The Ising ferromagnet in a field on a two-dimensional net with coordination 3, 5 and 6, from its Lee–Yang zeros

The infinite net has sites A, B, C and D in each cell (r₁,r₂). The bonds are A–A(0,1), A–B, A–B(−1,0), A–C, A–C(0,−1), B–B(0,1), B–D, B–D(0,−1), C–D, D–D(0,1) and their translates, where a bare letter means cell 0. Relative to all spins up, each bond of unlike spins has weight u = e^(−2βJ) = 2/3, and each down spin z = e^(−2βh) = 1/3. Bound p = lim (ln Z)/N per site.

Bounds are rounded outwards (lower ones down, upper ones up), and the table's gaps come from the printed numbers.

By Lee and Yang all zeros lie at z = e^(iθ), so p is the mean of g(x) = ½ ln(4/9 + (1/3)x) over x = 2 − 2cos θ in [0, 4], and g's derivatives alternate in sign. The cluster expansion p = Σ bₖzᵏ gives cₖ = ⟨cos kθ⟩ = −k bₖ, and then ⟨x⟩ = 2 − 2c₁, ⟨x²⟩ = 6 − 8c₁ + 2c₂, and so on.

A cell has one site of coordination 3, one site of coordination 5 and two sites of coordination 6, ten bonds, three triangles and six four-rings. Expanding the density of down spins on Weitz's tree of self-avoiding walks gives, per cell of four sites:
4b₁ = u³ + u⁵ + 2u⁶, so c₁ = −110/729
4b₂ = (1/2)u⁶ + 2u⁷ + (5/2)u¹⁰ − 2u¹¹ − 5u¹², so c₂ ≈ −0.07132
4b₃ = u⁸ + (7/3)u⁹ + u¹⁰ + 4u¹¹ − 3u¹² − 12u¹³ + 7u¹⁴ − (11/3)u¹⁵ − 26u¹⁶ + 10u¹⁷ + (62/3)u¹⁸, so c₃ ≈ −0.05901
4b₄ = 3u¹⁰ + 2u¹¹ + (17/4)u¹² + 8u¹³ − 15u¹⁴ − 2u¹⁵ − 14u¹⁶ − 76u¹⁷ + 53u¹⁸ + 62u¹⁹ − (507/4)u²⁰ + 68u²¹ + 199u²² − 62u²³ − (209/2)u²⁴, so c₄ ≈ −0.04882
4b₅ = u¹¹ + 3u¹² + 8u¹³ + 22u¹⁴ − (44/5)u¹⁵ − 27u¹⁶ − 127u¹⁸ − 23u¹⁹ + 87u²⁰ − 308u²¹ + 369u²² + 755u²³ − 834u²⁴ − (509/5)u²⁵ + 1398u²⁶ − 740u²⁷ − 1481u²⁸ + 418u²⁹ + (2952/5)u³⁰, so c₅ ≈ −0.04241
The next cₖ are about −0.0392, −0.0350, −0.0312.

For k = 0, 1, …, the moments mₖ = ⟨xᵏ⟩ begin 1, 1678/729, 3754358/531441, then about 23.7889, 83.7522, 302.676. The means of (4 − x)xᵏ begin 1238/729, 1138690/531441, then about 4.46907, 11.4033, 32.3330. These means, and the rules and series below, use the unrounded cₖ.

A Gauss, Radau or Lobatto rule replaces the spectrum by a few weighted nodes with the same moments up to order K, fixing none, one or both ends of x's range as nodes. The others are the roots of a polynomial that is orthogonal under the weight which vanishes at those ends. The rule integrates a Hermite interpolant of g, whose remainder has one sign, so rules with a node at 0 give lower bounds and the others upper bounds.
K = 1: Lobatto gives (619/1458) g(0) + (839/1458) g(4) ≈ −0.1721 + 0.1655, so p ≥ −0.007.
   Gauss gives g(1678/729), so p ≤ 0.097.
K = 2: Radau gives 0.2500 g(0) + 0.7500 g(3.069) ≈ −0.1014 + 0.1438, so p ≥ 0.042.
   Radau gives 0.62017 g(1.2617) + 0.3798 g(4) ≈ −0.0450 + 0.1093, so p ≤ 0.065.
K = 3: Lobatto gives 0.16774 g(0) + 0.53665 g(2.086) + 0.29561 g(4) ≈ −0.0680 + 0.0351 + 0.0850, so p ≥ 0.0521.
   Gauss, from the roots of x² − 4.26204x + 2.74581, gives 0.43628 g(0.79108) + 0.56372 g(3.4710) ≈ −0.07528 + 0.13273, so p ≤ 0.0575.
K = 4: Radau, from the roots of x² − 5.098x + 5.311, gives 0.12075 g(0) + 0.41176 g(1.4598) + 0.4675 g(3.638) ≈ −0.04896 − 0.01471 + 0.11806, so p ≥ 0.0543.
   Radau, from the roots of x² − 3.26485x + 1.48765, gives 0.3300 g(0.5475) + 0.4358 g(2.717) + 0.2342 g(4) ≈ −0.0770 + 0.0654 + 0.0674, so p ≤ 0.0558.

Gaps are relative to the last row's midpoint, p ≈ 0.0552.
K | p ≥ | p ≤ | gap/p
5 | 0.05496 | 0.05535 | 0.71%
6 | 0.05512 | 0.05524 | 0.22%
7 | 0.055167 | 0.055199 | 0.058%
8 | 0.0551804 | 0.0551895 | 0.016%
These rules and 8 exact moments took 2 s. Up to K = 1 the lower rules don't beat the trivial p ≥ 0. The cluster expansion begins with about 0.05030 + 0.003962 + 0.0007285 + 0.0001507 ≈ 0.05514. Over a range of z, until the bounds grow wide, K = 8 gives:
z | p ≥ | p ≤
1/10 | 0.015466 | 0.015467
1/4 | 0.040316 | 0.040318
1/3 | 0.055180 | 0.055190
1/2 | 0.08782 | 0.08814
3/4 | 0.1434 | 0.1527

The magnetization is M = ⟨(8/9)/(4/9 + (1/3)x)⟩. That function's derivatives have the opposite signs, so the K = 8 rules swap sides and give 0.87741 ≤ M ≤ 0.87758. Using only |cₖ| ≤ 1 beyond order 8 would leave a gap of 1.6×10⁻⁵ in p, 1.8 times the one in the row K = 8.